Two unequal rooms joined by one door

The hard box 0 < x < 11, 0 < y < 7 has a thin hard wall at x = 6, open for 1 < y < 3. Bound the lowest levels of the continuum −∇².

Bounds, including those on the lowest level's shift, are rounded outwards (lower ones down, upper ones up). Gaps, percentages and the shift come from the printed numbers.

Without the wall, the first levels are 170π²/5929 = 0.2830 and 317π²/5929 = 0.5277. With the door shut, the first is 85π²/1764 = 0.475576. At energy E, the mode sin qy with q = mπ/7 has κ = √(q² − E), and with unit value at the wall and zero at both ends, its slope drops there by D = κ(coth 6κ + coth 5κ).

Weinstein's method lowers the levels by relaxing ψ = 0 on the wall to the single condition ∫gψ dy = 0. Take g = 1 on (0, 0.75), 6 on (0.75, 1), 12 on (3, 3.25) and 2 on (3.25, 7), so that G = ∫g sin qy dy = [1 + 5 cos(3q/4) − 6 cos(q) + 12 cos(3q) − 10 cos(13q/4) − 2 cos(7q)]/q. At E = 0.451:

m | κ | D | G | G²/D ≤
1 | 0.49958i | −4.108 | 8.610 | −18.04
2 | 0.5956 | 1.195 | −2.110 | 3.73
3 | 1.167 | 2.334 | 0.108 | 0.01
4 | 1.665 | 3.330 | −0.045 | 0.01
5 | 2.141 | 4.282 | 5.202 | 6.32
6 | 2.6077 | 5.215 | 2.742 | 1.45
7 | 3.069 | 6.138 | 0.170 | 0.01
8 | 3.527 | 7.054 | −2.508 | 0.90
9 | 3.983 | 7.966 | 1.019 | 0.14
10 | 4.4375 | 8.875 | 1.622 | 0.30

The later terms add at most 4.66, for a total of at most −0.51. A negative total means that the constraint removes the one level below E, so λ₁ ≥ 0.451. From above, let ψ solve −∇²ψ = Eψ in each room. Across the door it is piecewise linear, with 0 at the ends and 5 at 1.5, 6 at 2 and 6 at 2.5. Its transform is F = [−10 sin(q) + 8 sin(3q/2) + 2 sin(2q) + 12 sin(5q/2) − 12 sin(3q)]/q². At E = 0.462:

m | κ | D | F | F²D ≤
1 | 0.51047i | −7.2305 | 6.57945 | −313.0
2 | 0.5862 | 1.177 | 7.579 | 67.7
3 | 1.162 | 2.324 | 2.779 | 18.0
4 | 1.6615 | 3.323 | −2.936 | 28.7
5 | 2.1386 | 4.277 | −4.813 | 99.1
6 | 2.6056 | 5.211 | −2.572 | 34.5
7 | 3.067 | 6.134 | 0.405 | 1.1
8 | 3.5255 | 7.051 | 1.284 | 11.7
9 | 3.9816 | 7.963 | 0.350 | 1.0
10 | 4.436 | 8.872 | −0.347 | 1.1

The later terms add at most 36.0, for a total of at most −14.1. This has the sign of ∫|∇ψ|² − Eψ², so λ₁ ≤ 0.462. With several functions of each kind the sums become matrices, whose negative eigenvalues count the levels. The first row below starts afresh, with a constant g on each piece of wall and a single hat function in each door, and later rows subdivide these, most finely near the wall's tips.

functions g, ψ | λ₁ | λ₂ | λ₃ | λ₄ | λ₁'s gap/shift | time
2, 1 | 0.434 to 0.465 | 0.554 to 0.580 | 0.94 to 1.06 | 1.121 to 1.164 | 185% | 0.2 s
7, 5 | 0.4570 to 0.4601 | 0.5718 to 0.5749 | 1.031 to 1.043 | 1.146 to 1.154 | 19% | 0.2 s
14, 9 | 0.45842 to 0.45913 | 0.5732 to 0.5740 | 1.037 to 1.040 | 1.149 to 1.152 | 4.2% | 0.2 s
28, 19 | 0.458763 to 0.458829 | 0.5735 to 0.5737 | 1.038 to 1.039 | 1.150 to 1.151 | 0.39% | 0.3 s

The shift of λ₁ from the shut room is 0.01674 to 0.01682, and the table divides by the first. That is 8.7% of what removing the wall would give, with 29% of it open.